Ground state of 27 particles with the Riesz repulsion 1/r² in a hard-walled disc

27 identical classical particles are confined to the disc ρ ≤ 1 in 2 dimensions. Each of the 351 pairs adds v = 1/r², with r the straight-line distance. Enclose the lowest energy E₀ over all configurations.

Bounds, including the cost of any other n, are rounded outwards (lower ones down, upper ones up) after allowing for numerical error, which can move even a round value. Gaps come from the printed bounds, and shares of the gap are rounded so that they add up.

The tangent in r² at r = 1.44 gives v ≥ 0.9645 − 0.23257r² (rounded outwards). All points lie in a ball of squared radius 1, so Σ_pairs r² ≤ 729, and E₀ ≥ 168. A regular 27-gon at ρ = 1 has the distances 0.232, 0.461, 0.684, 0.898, 1.099, 1.286, 1.455, 1.604, 1.732, 1.836, 1.916, 1.97, 1.997. Unrounded, they give v = 18.55, 4.701, 2.137, 1.241, 0.8279, 0.6051, 0.4725, 0.3886, 0.3333, 0.2965, 0.2724, 0.2578, 0.2508, so E₀ ≤ 820.

The best of 600 numerical descents (2 mirror lines), with its particles grouped by ρ, and with distances and energies from the unrounded positions:
particles | ρ | azimuths φ (°) | nearest r | Σv within
1 | 0 | – | 0.556 | 0
8 | 0.557 | 35 80 125 170 215 260 305 350 | 0.426 | 67.78
18 | 1 | 0 20 40 60 80 100 120 140 160 180 200 220 240 260 280 300 320 340 | 0.346 | 242.26
Pairs between rows add 25.82 (1 with 2), 18.00 (1 with 3), 208.63 (2 with 3). The total, verified and rounded up, gives E₀ ≤ 562.49.

Let K(x, x′) = Σ_m K_m(ρ, ρ′) cos m(φ − φ′). If each K_m is a positive semidefinite form in a few functions of ρ, then Σ_ij K, with i = j included, is a sum of squares. Subtracting it and sharing the one-body terms among the pairs gives E₀ ≥ 351 min [v − 2K(x, x′) + W(x) + W(x′)] with W = −K(x, x)/26. With functions adapted to the trial configuration above, a semidefinite program picks K at sampled positions, and the minimum is then bounded rigorously on small cells that cover all positions. Its dual, the relaxed optimum, is a pair distribution that no configuration need have. The table gives its (uncertified) particle count and mean ρ in zones cut midway between the rows above. Gaps are relative to 27a|v′(a)| = 451, with a = 0.346 the median nearest distance.
functions for m = 0, 1, … | relaxed optimum | lower bound | gap | seconds
4 2 2 1 1 | 1 at 0.01, 0.05 at 0.5, 25.95 at 1 | 371 | 42% | 4.5
5 3 3 2 2 1 1 1 | 0.13 at 0.14, 4.99 at 0.45, 21.88 at 1 | 484.8 | 17% | 5.8
6 5 4 4 3 3 2 2 2 1 1 1 | 1 at ≈0, 6.7 at 0.53, 19.3 at 1 | 547.9 | 3.2% | 6.3
8 7 6 6 5 5 4 4 4 3 3 2 2 2 1 1 1 1 | 1 at ≈0, 7.72 at 0.55, 18.28 at 1 | 561.94 | 0.12% | 13
11 9 9 8 8 7 7 6 6 5 5 5 4 4 4 3 3 2 2 2 1 1 1 1 1 1 | 1 at ≈0, 7.74 at 0.55, 18.26 at 1 | 562.01 | 0.11% | 23

A harmonic costs nothing on a thin ring where its own sum vanishes. On the trial's largest row, the unrounded angles give Σ_ij cos m(φ − φ′) = 0, 2×10⁻⁵, 0, 0, 0, 6×10⁻⁸, 0, 0.01, 0, 0.01, 0, 4×10⁻⁸, 0, 1×10⁻⁸ for m = 1 to 14. Of the best kernel's gap of 0.48 (with shares from unrounded values), 19% is the trial's Σ_ij K, led by m = 0 (16%). Passing from sampled positions to whole cells loses 67%, and the rest is pairs above the minimum.

The number n of particles with ρ < 0.28125 is 1 in the trial and 1 in the best kernel's relaxed optimum. Once n is fixed, pairs with two, one or no particles there can have separate minima. For n = 1 a new kernel gives 26 × 1.58906 + 325 × 1.6022 ≥ 562.03. One more kernel is made for n = 0 and one for n = 2 to 27 together (94 s in all), and each n takes the best bound from any kernel, the earlier ones included:
n | E, at least
0 | 565.56
1 | 562.03
2 | 563.38
3 | 565.41
4 to 27 | 567.38
Every ground state thus has n = 1, and any other n costs at least 0.89 more. In all, 562.03 ≤ E₀ ≤ 562.49, a gap of 0.10% against the tangent's 87%.